Bounds on the magnetization curve of the spin-1/2 Heisenberg antiferromagnet on a modulated dice lattice, J = (1, 1/3)

Spins 1/2 sit on an infinite dice lattice with a periodic pattern of couplings. Its 2D cell has three sites (A, B, C), and B(1,0) is B shifted by (1,0) cells. Each cell's six bonds form two symmetry classes:
class 1, J₁ = 1: A–B, A–B(1,0), A–B(0,1) (making a connected net)
class 2, J₂ = 1/3: A–C, A–C(−1,0), A–C(0,−1) (making a connected net)
H = Σ J Sᵢ·Sⱼ − h Σ Sᶻᵢ counts each bond once, with ħ = 1. Bound the ground-state energy per site e at every h ≥ 0, and the field h* at which all spins become polarized.

Decimal bounds and ranges are rounded outwards (lower ends down, upper ends up). Gaps and the trial energy's size come from the rounded bounds.

Let c₁, c₂ be the mean of ⟨S·S⟩ over each class, and m that of ⟨Sᶻ⟩, which by site letter is m = (1/3)m(A) + (1/3)m(B) + (1/3)m(C). Then e = c₁ + (1/3)c₂ − hm. A piece with total spin T has Tᶻ ≤ T, so any rising line under its levels, plotted against T, is an operator inequality in Tᶻ. Averaged over the piece's symmetry copies, it holds for these means in any state. S₁, S₂, … are a piece's spins as listed, and a sum of spins shares its letter with its quantum number.

The bond A–B has levels −3/4, 1/4 at T = 0, 1, so c₁ ≥ max[−3/4, m(A) + m(B) − 3/4].
The bond A–C likewise gives c₂ ≥ max[−3/4, m(A) + m(C) − 3/4].
(a) On the four-arm star {A, B, C, B(1,0), B(0,1)}, K = S₂+S₃+S₄+S₅ and T = S₁+K give S₁·K = (1/2)T(T+1) − (1/2)K(K+1) − 3/8. Its lowest level for each T is −1, −3/2, 1 at T = 1/2, 3/2, 5/2, and Tᶻ averages to m(A) + 3m(B) + m(C). So
  3c₁ + c₂ ≥ max[−3/2, (5/2)m(A) + (15/2)m(B) + (5/2)m(C) − 21/4].
(b) On the three-arm star {A, C, C(−1,0), C(0,−1)}, K = S₂+S₃+S₄ and T = S₁+K give S₁·K = (1/2)T(T+1) − (1/2)K(K+1) − 3/8. Its lowest level for each T is −3/4, −5/4, 3/4 at T = 0, 1, 2, and Tᶻ averages to m(A) + 3m(C). So
  3c₂ ≥ max[−5/4, 2m(A) + 6m(C) − 13/4].
(c) The three-arm star {A, B, B(1,0), B(0,1)} has the levels of (b), and Tᶻ averages to m(A) + 3m(B). So
  3c₁ ≥ max[−5/4, 2m(A) + 6m(B) − 13/4].

Minimizing e under these, with c₁ ≤ 1/4, c₂ ≤ 1/4, |m(A)| ≤ 1/2, |m(B)| ≤ 1/2 and |m(C)| ≤ 1/2, gives a broken line:
h | optimal c₁, c₂ | optimal m(A), m(B), m(C) | e ≥
0 to 2 | −5/12, −1/4 | 0, 1/3, 5/12 | −1/2 − (1/4)h
2 to 7/2 | −5/12, −1/12 | 0, 1/3, 1/2 | −4/9 − (5/18)h
above 7/2 | 1/4, 1/4 | 1/2, 1/2, 1/2 | 1/3 − (1/2)h
As e is concave in h, and its slope is at least −1/2, only the corners need proof, each by a positive combination of the inequalities:
  h = 0: e = (1/3)(3c₁ + c₂) ≥ −1/2
  h = 2: e = (1/3)(c₁ − m(A) − m(B)) + (1/9)(3c₂ − 2m(A) − 6m(C)) + (1/2)c₁ + (1/18)(3c₁ − 2m(A) − 6m(B)) ≥ −1/4 − 13/36 − 5/24 − 13/72 = −1
  h = 7/2: e = (1/2)(−m(C)) + (5/6)(c₁ − m(A) − m(B)) + (1/9)(3c₂ − 2m(A) − 6m(C)) + (1/18)(3c₁ − 2m(A) − 6m(B)) ≥ −1/4 − 5/8 − 13/36 − 13/72 = −17/12

Trial states give upper bounds. In the cone state the spins have azimuth 0° at A, 180° at B, 180° at C in every cell, and one polar angle θ. So e ≤ −(1/3) sin²θ + (1/3) cos²θ − (1/2)h cos θ, which is least at cos θ = (3/8)h, up to 1.
State 1 has A down and the rest up: c₁ = −1/4, c₂ = −1/4 and m = 1/6, so e ≤ −1/3 − (1/6)h.
State 2 has all spins up: c₁ = 1/4, c₂ = 1/4 and m = 1/2, so e ≤ 1/3 − (1/2)h.

The pieces are added one at a time below. Gaps are relative to 0.333, the size of the trial energy at h = 0. The last column is what the inequalities allow once e is at most the trial energy, before that is rounded.
h | e ≥ from bonds | with (a) | with (b) | with (c) | e ≤ | gap | m over its saturated value
0 | −1.000 | −0.500 | −0.500 | −0.500 | −0.333 (state 1) | 50% | ≤ 0.62
0.5 | −1.084 | −0.639 | −0.632 | −0.625 | −0.416 (state 1) | 63% | ≤ 0.67
1 | −1.167 | −0.778 | −0.764 | −0.750 | −0.500 (state 1) | 75% | ≤ 0.74
1.5 | −1.250 | −0.917 | −0.896 | −0.875 | −0.583 (state 1) | 88% | 0.11 to 0.84
2 | −1.334 | −1.056 | −1.028 | −1.000 | −0.708 (cone) | 88% | 0.20 to 0.95
2.5 | −1.417 | −1.195 | −1.160 | −1.139 | −0.919 (cone) | 66% | 0.33 to 1.00
3 | −1.500 | −1.334 | −1.292 | −1.278 | −1.166 (state 2) | 34% | 0.44 to 1.00

Above h = 7/2 the lower bound equals the polarized state's energy, so h* ≤ 7/2. The cone is lower than that state up to h = 8/3. Small tilts εu, with u = 6, −5, −1 on A, B, C, do better. As Σ(uᵢ − uⱼ)² is 363 and 147 by class, they change a cell's energy by ε²/2 times hΣSᵢuᵢ² − ΣJSᵢSⱼ(uᵢ − uⱼ)² = 31h − 103, which is negative for h < 103/31. So 3.322 ≤ h* ≤ 3.500.